Lower bounds from spin-reflection positivity for a C₁₂H₁₂ hydrocarbon with one hexagon in the Pariser–Parr–Pople model

The molecule is C₁₂H₁₂, with the SMILES C=CC(=C)C1=CC=CC(=C)C1=C. Its 12 carbons, numbered in that order, have one π orbital each, and the 12 bonds are 1–2–3–4, 5–6–7–8–9–10, 11–12, 3–5, 5–11 and 9–11. The Hamiltonian is H = −t Σ hᵢⱼ + U Σ nᵢ↑nᵢ↓ + Σ Vᵢⱼ(nᵢ − 1)(nⱼ − 1), where hᵢⱼ = Σσ (c†ᵢσ cⱼσ + h.c.) hops along a bond. Here t = 2.4 eV and U = 11.26 eV. The geometry is idealized as flat, with bonds of 1.4 Å, regular rings, radial bonds from the rings and 120° angles in the chains; 1–2–3–5 and 2–3–5–11 are trans. The last sum has each pair of atoms once. At r Å apart, Vᵢⱼ is Ohno's form U/√(1 + (Ur/14.4)²) rounded to 0.01 eV, which at the shortest distances gives 7.59 eV at 1.40 Å, 5.25 eV at 2.425 Å and 4.68 eV at 2.80 Å.

E(M) is the lowest energy of this finite lattice model with 12 π electrons and Sᶻ = M, that is, with total spin at least M. We certify these energies and the spin gap.

Bounds are rounded outwards (lower ones down, upper ones up), unless marked ≈. Differences and percentages come from the printed numbers, and errors marked < are rounded up.

Atoms 1, 3, 6, 8, 10 and 11 form one sublattice, against six in the other, and we start from half the difference, M = 0. Exchange particles and holes for the down spins, with a sign on one sublattice. A state becomes a 924×924 matrix W, indexed by the occupations a of six up electrons and b of six down holes. H acts as L(W) = TW + WT + D∘W, where T is the spinless hopping, ∘ multiplies entries, and D(a, b) = ½Σᵢⱼ Vᵢⱼ(aᵢ − bᵢ)(aⱼ − bⱼ) with Vᵢᵢ = 11.26 eV. Moving one electron from atom 1 to 2 costs D = 11.26 − 7.59 = 3.67 eV. The matrix V has no eigenvalue below 1.61 eV, so the cross term −a·Vb is minus a Gram matrix.

Replacing a Hermitian W by |W| can't raise that term and changes no other, so some lowest state has W₀ ⪰ 0 (Lieb). If W ≻ 0 and L(W) ⪰ eW, then E(0) tr(W₀W) = tr(W₀L(W)) ≥ e tr(W₀W). This matrix form of Barta's bound needs only 924×924 factorizations for 853,776 amplitudes. The Hückel levels are ±5.589, ±4.270, ±3.093, ±2.718, ±1.517 and ±0.628 eV. W = 1 has L(W) = 2T, so the lowest six give e ≈ 2×(−17.815) = −35.630 eV. The best determinant found gives −23.57565 eV and a converged Lanczos vector −25.37764 eV. Errors below are measured from the latter, as shares of the correlation energy between the two, 1.80199 eV.

The matrix exp(−βT) is a projected spin-density-wave state, and multiplying its entries by exp(−gD), a Jastrow factor, keeps it positive (β and g are in 1/eV). With tr W² = 1 and δ = 10⁻⁷ added to the diagonal, the largest e and the Rayleigh quotient bracket E(0) (a dash is below −100):

β | g = 0 | g = 0.02 | g = 0.05 | g = 0.07 | g = 0.1
0.3 | [−37, −22.6] | [−28.3, −22.3] | [−27.5, −21.7] | [−27.8, −21.1] | [−28.4, −20.2]
0.5 | [–, −24.0] | [−72, −24.2] | [−28.9, −24.3] | [−26.5, −24.2] | [−27.3, −23.7]
0.7 | [–, −23.9] | [–, −24.48] | [−43, −24.91] | [−28.6, −24.98] | [−27.4, −24.80]
1.5 | [–, −23.3] | [–, −24.0] | [−74, −24.81] | [−57, −25.07] | [−44, −25.18]
3 | [–, −22.9] | [–, −23.7] | [–, −24.59] | [–, −24.90] | [–, −25.06]
10 | [–, −22.9] | [–, −23.7] | [–, −24.55] | [–, −24.86] | [–, −25.03]

The best lower bound here, at β = 0.5 and g = 0.07, errs by 62%, and the best upper bound, at β = 1.5 and g = 0.1, by 11%. The latter state's own lower bound is worse than that of W = 1. Lanczos vectors grown from W = 1 needn't be positive, so δ is tuned for their lower bounds.

steps | least eigenvalue of W | δ | E(0) ≥ | error | E(0) ≤ | error
4 | −0.04 | 0.1 | −30.55 | 287% | −19.881 | 305%
8 | −0.01 | 0.1 | −26.94 | 87% | −24.656 | 40%
12 | −0.006 | 0.1 | −28.58 | 178% | −25.312 | 3.6%
16 | −9×10⁻⁴ | 0.01 | −28.64 | 181% | −25.3729 | 0.26%
24 | −6×10⁻⁵ | 3×10⁻⁴ | −26.57 | 66% | −25.37761 | 0.0017%
32 | −5×10⁻⁶ | 3×10⁻⁵ | −25.411 | 1.9% | −25.37764 | <0.0006%

After 93 Lanczos steps, W's eigenvalues begin 0.870, 0.325, 0.190, 0.149 and 0.131, and 12 of the 924 are below 10⁻⁷. With δ = 10⁻⁹ it proves −25.37765 ≤ E(0) ≤ −25.37764 eV, in 14 s. Other sectors go the same way.

M | size of W | free electrons | E(M) ≥ | E(M) ≤ | E(M) − E(M − 1)
0 | 924 | −35.630 | −25.3777 | −25.3776 | –
1 | 792 | −34.374 | −24.4970 | −24.4969 | [0.8806, 0.8808]
2 | 495 | −31.340 | −22.2911 | −22.2910 | [2.2058, 2.2060]
3 | 220 | −25.904 | −18.3437 | −18.3436 | [3.9473, 3.9475]
4 | 66 | −19.718 | −13.6918 | −13.6917 | [4.6518, 4.6520]
5 | 12 | −11.178 | −7.5571 | −7.5570 | [6.1346, 6.1348]
6 | 1 | 0.000 | 0.0000 | 0.0000 | [7.5570, 7.5571]

So the ground state is a singlet, and the lowest state of higher spin is 0.8806 to 0.8808 eV above it, against 1.256 eV for free electrons.